Closed-form bounds for a benzenoid C₃₃H₁₉ radical of eight rings in the Hubbard model

The molecule is C₃₃H₁₉, with the SMILES [CH]1C=C2C(=CC3=C4C=CC=CC4=CC4=C3C2=CC=C4)C2=C3C=CC4=CC=CC=C4C3=CC=C12. Its 33 carbons, numbered in that order, have one π orbital each, and the 40 bonds are 1–2–…–19, 20–21–…–33, 1–33, 3–16, 4–20, 6–15, 7–12, 14–19, 20–33, 21–30 and 24–29. The Hamiltonian is H = −t Σ hᵢⱼ + U Σ nᵢ↑nᵢ↓, where hᵢⱼ = Σσ (c†ᵢσ cⱼσ + h.c.) hops along a bond. Here t = 1 and U = 6, so energies are in units of t.

We bracket E₀, the lowest energy of this finite lattice model with 33 π electrons, from the bond graph and its spectrum. Working figures are rounded, while bounds come from interval arithmetic.

Bounds are rounded outwards (lower ones down, upper ones up), and working figures to the nearest. Gaps and percentages come from the printed bounds.

The graph is bipartite, with the 17 atoms 1, 3, 5, 7, 9, 11, 13, 15, 17, 19, 20, 22, 24, 26, 28, 30 and 32 on one sublattice and 16 on the other, so by Lieb's theorem the ground state has spin 1/2. Its adjacency matrix A has one zero eigenvalue, and the others are ±x, where y = x² solves y¹⁶ − 40y¹⁵ + 719y¹⁴ − … + 7290 = 0. So x = 2.6135, 2.4615, 2.2243, 2.0447, 1.7934, 1.6476, 1.5319, 1.4522, 1.2961, 1.2639, 1 (three times), 0.7888, 0.6358 and 0.5403. Dropping the repulsion gives E₀ ≥ −2Σx ≥ −46.589.

At half filling the repulsion equals 3Σ(nᵢ − 1)². Give each atom all of its repulsion and half of each hop. Its d neighbours act as one orbital with hopping √d/2, so that star's lowest energy is 1.5 − √(2.25 + d). With 19 of degree 2 and 14 of degree 3, E₀ ≥ −19×0.5616 − 14×0.7913 = −21.7486.

Langer and Mattis's bound splits H − 49.5 by spin, into two copies of Tσ + 1.5Σsᵢ(nᵢσ − ½), where Tσ is one spin's hopping and sᵢ = 2nᵢ,−σ − 1 = ±1 is conserved. With s the diagonal matrix of those signs, each is at least −½tr√(A² + 2.25 − 1.5(As + sA)). Changing sign on one sublattice reverses only the last term, so by concavity it can be dropped:
E₀ ≥ 49.5 − tr√(A² + 2.25) ≈ 49.5 − 2(3.0134 + 2.8825 + 2.6828 + 2.5359 + 2.3380 + 2.2281 + 2.1440 + 2.0878 + 1.9824 + 1.9615 + 3×1.8028 + 1.6948 + 1.6292 + 1.5943) − 1.5 = −20.3662, and the certified bound is E₀ ≥ −20.367.

For upper bounds, let the two spins fill the negative levels of −A with opposite staggered potentials ±Δ. At Δ = 2.6, with ω = √(x² + Δ²), each eigenvalue ±x contributes −x²/ω to the hopping energy and Δ/ω to the total staggered moment.

x | eigenvalues | ω | x²/ω | Δ/ω
2.6135 | 2 | 3.6865 | 1.8528 | 0.7053
2.4615 | 2 | 3.5804 | 1.6923 | 0.7262
2.2243 | 2 | 3.4216 | 1.4460 | 0.7599
2.0447 | 2 | 3.3077 | 1.2640 | 0.7860
1.7934 | 2 | 3.1585 | 1.0183 | 0.8232
1.6476 | 2 | 3.0781 | 0.8819 | 0.8447
1.5319 | 2 | 3.0177 | 0.7777 | 0.8616
1.4522 | 2 | 2.9781 | 0.7081 | 0.8730
1.2961 | 2 | 2.9051 | 0.5783 | 0.8950
1.2639 | 2 | 2.8909 | 0.5526 | 0.8994
1.0000 | 6 | 2.7857 | 0.3590 | 0.9333
0.7888 | 2 | 2.7170 | 0.2290 | 0.9569
0.6358 | 2 | 2.6766 | 0.1510 | 0.9714
0.5403 | 2 | 2.6555 | 0.1099 | 0.9791
0.0000 | 1 | 2.6000 | 0.0000 | 1.0000

The hopping energy is −24.6778, and the moment per atom is m = 0.87161. Each atom's double occupancy is (1 − mᵢ²)/4, and uneven moments only lower the total, so this spin-density wave's repulsion is at most 49.5(1 − m²) ≈ 11.8947, and E₀ ≤ −12.783. A self-consistent unrestricted determinant reaches −12.807, with |n↑ − n↓| = 0.89 (1, 2, 5, 8, 9, 10, 11, 13, 17, 18, 19, 22, 23, 25, 26, 27, 28, 31, 32), 0.85 (15, 20) and 0.84 (3, 4, 6, 7, 12, 14, 16, 21, 24, 29, 30, 33) on the atoms in brackets.

A product of singlets puts the six-electron ground state on the hexagons {1, 2, 3, 4, 20, 33}, {7, 8, 9, 10, 11, 12}, {14, 15, 16, 17, 18, 19} and {21, 22, 23, 24, 29, 30} (at most −2.6485 each) and the two-electron one on 5–6, 25–26, 27–28 and 31–32 (3 − √13 = −0.6056 each), and leaves one electron on atom 13. The other 12 bonds average to zero, so E₀ ≤ −13.016.

With the product of singlets, −20.367 ≤ E₀ ≤ −13.016, a gap of 56% of that state's binding energy from separate atoms. Redoing the closed-form constructions at other U gives:

U | E₀ ≥ | ≤ spin-density wave | ≤ product of singlets | gap to the best of these
0.5 | −42.798 | −42.466 | −36.163 | 0.78%
1 | −39.416 | −38.346 | −32.650 | 2.8%
2 | −33.740 | −30.162 | −26.581 | 12%
4 | −25.661 | −18.308 | −17.988 | 40%
8 | −16.721 | −9.759 | −10.080 | 66%
16 | −9.450 | −4.968 | −5.226 | 81%